Frustrating spins 1/2 and 1 on a butterfly with four outer sites

Sites 1, 2, 3, 4 have spin s = 1/2; sites 5, 6, 7, 8 have spin s = 1. H = Σ J Sᵢ·Sⱼ over 13 bonds:
J = 1 on 1–3, 1–4, 2–3, 2–4, 3–5, 3–7, 4–6, 4–8
J = −1 on 1–2
J = x on 1–5, 1–6, 2–7, 2–8
As x rises from 0, bound the first point x* at which the ground state's total spin changes.

Bounds are rounded outwards (lower ones down, upper ones up), and the intercepts and slopes of the states' lines are rounded up. Percentages come from the printed bounds.

Write H = A + xB. For x ≤ 0, Lieb–Mattis applies to the sublattices {1,2,5,6,7,8} and {3,4}, of spins 2×1/2 + 4×1 = 5 and 2×1/2 = 1, so S = 4. Let E be the lowest energy with S = 4, and F that of the other 6 sectors. Certified diagonalization (<0.1 s) gives, at x = 0:
S | multiplets | energy ≥ | slope ⟨B⟩ ≤
0 | 30 | −3.371 | −0.568
1 | 72 | −3.646 | 0.290
2 | 76 | −3.854 | 0.858
3 | 52 | −4.044 | 1.400
4 | 24 | −4.222 | 1.930
5 | 7 | −0.937 | 1.926
6 | 1 | 2.749 | 2.001

Split B into solvable pieces, with S(…) summing spins:
  S₁·S(5,6) ≥ −(1/2)×(2 + 1) = −1.5; likewise S₂·S(7,8)
So B ≥ −2×1.5 = −3. By Weyl, F ≥ −4.044 − 3x while E's state at x = 0 gives E ≤ −4.221 + 1.93x, so x* ≥ 0.177/4.93 ≥ 0.0359.

E and F are concave, so they lie above their chords and below their states' lines ⟨A⟩ + x⟨B⟩. The spin holds while one of E's lines is under F's chords, and has changed once one of F's lines is under E's chords. A coarse scan first finds the spin changed at x = 0.5, so start there.
x = 0.5: E ≥ −3.267 with line −4.207 + 1.883x, and F ≥ −3.889 (S = 2) with line −2.547 − 2.68x.
  −4.221 + 1.93x minus F's chord is −0.177 at 0 and 0.633 at 0.5, so x* ≥ 0.5×0.177/0.81 ≥ 0.10.
  S = 3's line from x = 0, −4.043 + 1.4x, minus E's chord is 0.179 at 0 and −0.076 at 0.5, so x* ≤ 0.5×0.179/0.255 ≤ 0.36.
x = 0.2: E ≥ −3.838 with line −4.22 + 1.918x, and F ≥ −3.765 (S = 3) with line −4.042 + 1.39x.
  [0, 0.2] is safe: at worst, at 0.2, −3.836 < −3.765.
  −4.22 + 1.918x minus F's chord is −0.0714 at 0.2 and 0.628 at 0.5, so x* ≥ 0.2 + 0.3×0.0714/0.6994 ≥ 0.23.
  −4.042 + 1.39x minus E's chord is 0.074 at 0.2 and −0.08 at 0.5, so x* ≤ 0.2 + 0.3×0.074/0.154 ≤ 0.35.
x = 0.3: E ≥ −3.646 with line −4.218 + 1.91x, and F ≥ −3.627 (S = 3) with line −4.04 + 1.382x.
  [0.2, 0.3] is safe: at worst, at 0.3, −3.645 < −3.627.
  −4.218 + 1.91x minus F's chord is −0.018 at 0.3 and 0.626 at 0.5, so x* ≥ 0.3 + 0.2×0.018/0.644 ≥ 0.305.
  −4.04 + 1.382x minus E's chord is 0.0206 at 0.3 and −0.082 at 0.5, so x* ≤ 0.3 + 0.2×0.0206/0.1026 ≤ 0.341.
x = 0.35: E ≥ −3.551 with line −4.216 + 1.904x, and F ≥ −3.596 (S = 0) with line −3.344 − 0.717x.
  −4.218 + 1.91x minus F's chord is −0.018 at 0.3 and 0.0465 at 0.35, so x* ≥ 0.3 + 0.05×0.018/0.0645 ≥ 0.313.
  −3.344 − 0.717x minus E's chord is 0.0869 at 0.3 and −0.04395 at 0.35, so x* ≤ 0.3 + 0.05×0.0869/0.13085 ≤ 0.334.
x = 0.32: E ≥ −3.6077 with line −4.2179 + 1.9072x, and F ≥ −3.5987 (S = 3) with line −4.0402 + 1.3803x.
  [0.3, 0.32] is safe: at worst, at 0.32, −3.607 < −3.599.
  −4.2179 + 1.9072x minus F's chord is −0.008896 at 0.32 and 0.04562 at 0.35, so x* ≥ 0.32 + 0.03×0.008896/0.054516 ≥ 0.3248.
  −3.344 − 0.717x minus E's chord is 0.03426 at 0.32 and −0.04395 at 0.35, so x* ≤ 0.32 + 0.03×0.03426/0.07821 ≤ 0.3332.
x = 0.335: E ≥ −3.5791 with line −4.2174 + 1.9056x, and F ≥ −3.5846 (S = 0) with line −3.3465 − 0.7104x.
  −4.2174 + 1.9056x minus F's chord is −0.008908 at 0.32 and 0.005576 at 0.335, so x* ≥ 0.32 + 0.015×0.008908/0.014484 ≥ 0.3292.
  −3.3465 − 0.7104x minus E's chord is 0.033872 at 0.32 and −0.005384 at 0.335, so x* ≤ 0.32 + 0.015×0.033872/0.039256 ≤ 0.3330.
x = 0.33: E ≥ −3.5886 with line −4.2175 + 1.9061x, and F ≥ −3.5849 (S = 3) with line −4.0399 + 1.3793x.
  [0.32, 0.33] is safe: at worst, at 0.33, −3.588 < −3.585.
  −4.2174 + 1.9056x minus F's chord is −0.003652 at 0.33 and 0.005576 at 0.335, so x* ≥ 0.33 + 0.005×0.003652/0.009228 ≥ 0.3319.

So 0.3319 ≤ x* ≤ 0.3330. The width is 0.33% of the lower end, and Weyl's bound reached 11% of that end. To first order in x, S = 3 would cross at (−4.044 + 4.222)/(1.93 − 1.4) ≈ 0.336. Classical spins start to cant near 0.333. Further diagonalization finds a ground state with S = 0 at x = 0.334; S = 2 at x = 0.5, 1, 1.5, 2, 3, 5 and 10.